Boundary terms in a cluster bound for the Hubbard model on a chain with four-rings, hexagons and six sites per cell at n = 1

Spin-½ electrons move on an infinite one-dimensional lattice with sites A, B, C, D, E and F in each cell. Each cell's bonds, with the far end's cell offset in brackets, are of four types:
  α: A–C, A–F, C–E, E–F
  β: B–D
  γ: C–D, D–F, B–A(1), B–E(1)
  δ: D–B(1)
Coordination numbers are 3 for A, C, E and F, and 4 for B and D.

  H = −Σ_bonds t T_ij + Σ_sites (U/2) q_i²,

with T_ij = Σ_σ (c†_iσ c_jσ + h.c.) and q_i = n_i − 1. Here t = 1 and U = 5. There is n = 1 electron per site, and e is the ground-state energy per site.

Take the cluster B0 D0 A1 B1 C1, with sites numbered 1 to 5 in that order. Sites are named by position, so B1 is site B of cell 1. Which equalities between the means of equivalent operators raise its lower bound on e most, starting from equal weights?

Bounds are rounded outwards (lower ones down, upper ones up). Gaps and percentages come from the printed numbers.

Averaging a ground state over the lattice's symmetries keeps its energy and gives equivalent terms equal means. The equivalent sites are A ~ C ~ E ~ F and B ~ D. So if a cluster operator h has the same total coefficient, for each type of term, as one cell of H, then 6e = ⟨h⟩, which is at least the lowest level λ of h over all sectors of particle number and Sᶻ. Particle–hole symmetry makes a chemical potential unnecessary. A cluster's means refer to the lowest state of h, or to a mixture if there are several. The cluster has the bonds α 35, β 12, γ 13, δ 24. Equal weights give
  h = −4(T_13 + T_35) − (T_12 + T_24) + 5(q_3² + q_5²) + (5/3)(q_1² + q_2² + q_4²),
and e ≥ −1.4191. The largest sector has 100 states. Some of the means that should agree are (uncertified)
  q_3² 0.340, q_5² 0.190;
  q_1² 0.302, q_2² 0.216, q_4² 0.172.

Upper bounds come from trial states. Uncorrelated sites, filled at random so as to minimize just the on-site terms, have energy 0. A Hartree–Fock state (local spins up to 0.42, hardly any net spin) gives e ≤ −0.5745. Matrix-product states of bond dimension 16, 40 and 100 give e ≤ −0.5980, −0.6311 and −0.6404. A gap is the distance from a lower bound to −0.6404, relative to the energy 0.6404 gained over the uncorrelated sites.

If operators O₁ and O₂ are equivalent in the lattice, a multiple of O₁ − O₂ may be added to h, and the best one forces ⟨O₁⟩ = ⟨O₂⟩. We write S_i for the spin at i and X_ij = Σ_σ (c†_iσ c_jσ + h.c.)(n_i,−σ − ½). For the five types of operator whose means disagree most, among simple ones on up to three orbitals, imposing just the most violated relation gives
  q_3² T_24 − q_5² T_24, with mean 0.217: e ≥ −1.3859;
  q_3² − q_5², with mean 0.150: e ≥ −1.3643;
  T_34 − T_25, with mean 0.130: e ≥ −1.4181;
  q_1² − q_4², with mean 0.130: e ≥ −1.4062;
  q_5² T_34 − q_3² T_25, with mean 0.112: e ≥ −1.4133.
Each step below makes such trials and keeps the best, reoptimizing all coefficients. An arrow is a translation, and ~ another symmetry.
step | O₁ | O₂ | their sites | ⟨O₁⟩, ⟨O₂⟩ before | both after | lower bound | its rise as a share of the starting gap
1 | q_3² | q_5² | A1 ~ C1 | 0.340, 0.190 | 0.296 | −1.3643 | 7.0%
2 | q_5² T_34 | q_3² T_25 | C1 A1 B1 ~ A1 D0 C1 | −0.004, −0.164 | −0.058 | −1.3531 | 1.4%
3 | X_23 | X_45 | D0 A1 ~ B1 C1 | 0.047, −0.039 | 0.035 | −1.3443 | 1.1%
4 | X_32 | X_54 | A1 D0 ~ C1 B1 | 0.004, −0.046 | −0.005 | −1.3396 | 0.6%
5 | q_1² | q_2² | B0 ~ D0 | 0.276, 0.206 | 0.252 | −1.3354 | 0.5%
6 | T_34 | T_25 | A1 B1 ~ D0 C1 | −0.155, −0.187 | −0.163 | −1.3349 | 0.1%
7 | q_4² S_2·S_3 | q_2² S_4·S_5 | B1 D0 A1 ~ D0 B1 C1 | 0.002, −0.001 | 0.001 | −1.3344 | 0.1%
8 | S_3·S_4 | S_2·S_5 | A1 B1 ~ D0 C1 | −0.013, −0.019 | −0.014 | −1.3343 | 0.01%

Steps 2, 3, 4, 6, 7 and 8 bring in operators that h did not contain. Rounded to three decimals, the final certificate adds to h
  4.45(q_3² − q_5²) − 0.111(q_5² T_34 − q_3² T_25) + 1.433(X_23 − X_45) + 1.788(X_32 − X_54) + 0.739(q_1² − q_2²) + 0.118(T_34 − T_25) + 2.242(q_4² S_2·S_3 − q_2² S_4·S_5) + 0.164(S_3·S_4 − S_2·S_5).
With 0, 1, 2, … electrons the lowest levels are about 15.00, 2.32, −3.98, −6.87, −8.005, −8.005, −8.005, −6.87, −3.98, 2.32, 15.00. The proved minimum gives e ≥ −8.0055/6 ≥ −1.3343.

Optimizing the weights of H's terms imposes 3 relations and gives −1.3513. Whole families, with P_ij = c†_i↑ c†_i↓ c_j↓ c_j↑ + h.c., Y_ij = Σ_σ (c†_iσ c_jσ + h.c.)(n_i,−σ − n_j,−σ)², S_ij = ½ c†_i σ c_j + h.c. (σ being the Pauli matrices) and R_kij = c†_k↑ c†_k↓ (c_i↓ c_j↑ + c_j↓ c_i↑) + h.c., add to that:
family | more relations | lower bound | share of that gap closed
+ X_ij | 2 | −1.3377 | 1.9%
+ q_k² S_i·S_j | 6 | −1.3403 | 1.5%
+ q_k² T_ij | 4 | −1.3414 | 1.4%
+ P_ij | 2 | −1.3436 | 1.1%
+ q_i q_j | 2 | −1.3446 | 0.9%
+ S_i·S_j | 2 | −1.3450 | 0.9%
+ R_kij | 2 | −1.3455 | 0.8%
+ S_k·S_ij | 2 | −1.3459 | 0.8%
+ q_k T_ij | 2 | −1.3467 | 0.6%
+ T_ij | 1 | −1.3467 | 0.6%
+ Y_ij | 1 | −1.3470 | 0.6%
+ q_i² q_j² | 2 | −1.3503 | 0.1%
+ the families on up to two orbitals together | 12 | −1.3343 | 2.4%
+ the families on up to three orbitals together | 28 | −1.3337 | 2.5%
The first eight families' largest mismatches at the optimized weights are X_32 0.004 against X_54 −0.069; q_5² S_3·S_4 0.014 against q_3² S_2·S_5 −0.017; q_5² T_34 0.003 against q_3² T_25 −0.117; P_23 −0.002 against P_45 −0.028; q_2 q_3 −0.002 against q_4 q_5 −0.028; S_3·S_4 −0.019 against S_2·S_5 −0.068; R_345 −0.023 against R_523 −0.113; S_2·S_45 0.176 against S_4·S_23 0.056.
The last row took 0.5 s from a warm start, and the eight chosen relations reach 99.3% of its gain over their starting point.

The gap 0.6933 of the best bound splits among the terms of H by the difference of their uncertified means:
term | coefficient per site | mean in the bound | in the best trial state | part of the gap
q_i² on A, C, E and F | 5/3 | 0.2872 | 0.1430 | −0.2403
q_i² on B and D | 5/6 | 0.2506 | 0.2262 | −0.0203
T_ij on α bonds | −2/3 | 1.3918 | 0.6297 | 0.5081
T_ij on β bonds | −1/6 | 0.4263 | 0.8912 | −0.0775
T_ij on γ bonds | −2/3 | 1.1191 | 0.5768 | 0.3615
T_ij on δ bonds | −1/6 | 1.6572 | 0.6871 | 0.1617
These approximate parts add up to 0.6932.

Result: −1.3337 ≤ e ≤ −0.6404, a gap of 108%. The lower bound comes from adding the families on up to three orbitals together, by a separate certificate that is not shown. The best mean-field energy found, −0.5745, is too high by 0.0659 to 0.7592.